The mixture A₄B₂C in a three-dimensional trap, with Gaussian forces

Four bosons A of mass 1, two bosons B of mass 1 and one particle C of mass 6 move in ℝ³, each with p²/2m + ½mx² (ħ = ω = 1). A pair at distance r has V = −0.4 exp(−r²) for AA, V = −0.2 exp(−r²) for AB, V = 0.2 exp(−r²) for AC, V = −0.2 exp(−r²) for BB and V = −0.2 exp(−r²) for BC. E is the ground-state energy.

Bounds, including those on the pairs' levels, are rounded outwards (lower ones down, upper ones up). The gap and percentages come from the printed numbers.

The total mass is 4 + 2 + 6 = 12. Post's identity makes H − 3/2 a sum of pair terms ½wp² + ½kr² + V, with k = mm′/12 and w = (m + m′)²/(12mm′). Bazley's projection certifies their levels.
pair | number | k | w | √(wk) | first order | level ≥
AA | 6 | 1/12 | 1/3 | 0.16667 | 0.2500 − 0.0770 | 0.1544
AB | 8 | 1/12 | 1/3 | 0.16667 | 0.2500 − 0.0385 | 0.2070
AC | 4 | 1/2 | 49/72 | 0.5833 | 0.8750 + 0.0627 | 0.9359
BB | 1 | 1/12 | 1/3 | 0.16667 | 0.2500 − 0.0385 | 0.2070
BC | 2 | 1/2 | 49/72 | 0.5833 | 0.8750 − 0.0627 | 0.8104
So E ≥ 1.5 + 6 × 0.1544 + 8 × 0.2070 + 4 × 0.9359 + 0.2070 + 2 × 0.8104 = 9.6538.

The internal kinetic energy of A₄ and B₂ can be reshared, since any normalized mix of pᵢ − P/N, pⱼ − P′/N′ and two species' relative momentum is conjugate to r, with P and P′ their total momenta. A share s from N bosons of total mass M gives like pairs w = 4s/M, and n unlike pairs √w = Σ√(s(N − 1)²/Mn) + √((M + M′)²/12MM′n). A gives 0.47 (was 1/3) to AA, 0.18 (was 1/6) to AB and 0.35 (was 1/2) to AC; B gives 0.37 (was 1/3) to AB, 0.18 (was 1/6) to BB and 0.45 (was 1/2) to BC (0.51 s to optimize).
pair | w, rounded down | √(wk) | first order | level ≥
AA | 0.47 × 1 ≥ 0.47000 | 0.1979 | 0.2969 − 0.0645 | 0.2192
AB | [√(0.18 × 9/32) + √(0.37 × 1/16) + √(3/64)]² ≥ 0.35233 | 0.17135 | 0.2570 − 0.0374 | 0.2153
AC | [√(0.35 × 9/16) + √(25/288)]² ≥ 0.54513 | 0.52208 | 0.7831 + 0.0684 | 0.8494
BB | 0.18 × 2 ≥ 0.36000 | 0.1732 | 0.2598 − 0.0370 | 0.2186
BC | [√(0.45 × 1/4) + √(2/9)]² ≥ 0.65094 | 0.5704998 | 0.8557 − 0.0638 | 0.7900
Now E ≥ 1.5 + 6 × 0.2192 + 8 × 0.2153 + 4 × 0.8494 + 0.2186 + 2 × 0.7900 = 9.7338.

From above take exp(−½Σar²), with a = 0.11 for AA, 0.098 for AB, 0.47 for AC, 0.098 for BB and 0.53 for BC. A pair has ⟨r²⟩ = (3/2)R and ⟨exp(−r²)⟩ = (1 + R)^(−3/2), where R is its resistance in a network of conductances a. Modes within A have stiffness 4 × 0.11 + 2 × 0.098 + 1 × 0.47 = 1.106 and within B have stiffness 4 × 0.098 + 2 × 0.098 + 1 × 0.53 = 1.118. Energies are rounded up.
pair | R | (3/4)a(1/m + 1/m′) | (3/4)kR | ⟨V⟩ | all such pairs
AA | 2/1.106 ≈ 1.8083 | 0.16500 | 0.11302 | −0.08499 | 1.15818
AB | (3/4)/1.106 + (1/2)/1.118 + 1/1.4618 ≈ 1.8094 | 0.14700 | 0.11309 | −0.04247 | 1.74096
AC | (3/4)/1.106 + 1/2.3307 ≈ 1.1072 | 0.41125 | 0.41520 | 0.06539 | 3.56736
BB | 2/1.118 ≈ 1.7889 | 0.14700 | 0.11181 | −0.04294 | 0.21587
BC | (1/2)/1.118 + 1/1.6132733 ≈ 1.06708 | 0.46375 | 0.40016 | −0.06729 | 1.59324
With the centre of mass, E ≤ 9.7757.

So 9.7338 ≤ E ≤ 9.7757. The gap 0.0419 is 3.2% of the trial state's Σ|⟨V⟩| = 1.29, and resharing closed 66% of Post's. Gaussians of the unrounded widths overshoot the reshared levels by totals of 0.0226 for AA, 0.0109 for AB, 0.0018 for AC, 0.0012 for BB and 0.0008 for BC, leaving 0.0046 for the trial state's extra kinetic energy and rounding. Attraction wins, as E is below the free 10.5.

Changing only AB gives:
V for AB | A's share to AB | Post | reshared | upper
0.2 exp(−r²) | 0.11 | 10.273 | 10.375 | 10.421
−0.1 exp(−r²) | 0.16 | 9.834 | 9.911 | 9.944
−0.4 exp(−r²) | 0.23 | 9.233 | 9.347 | 9.427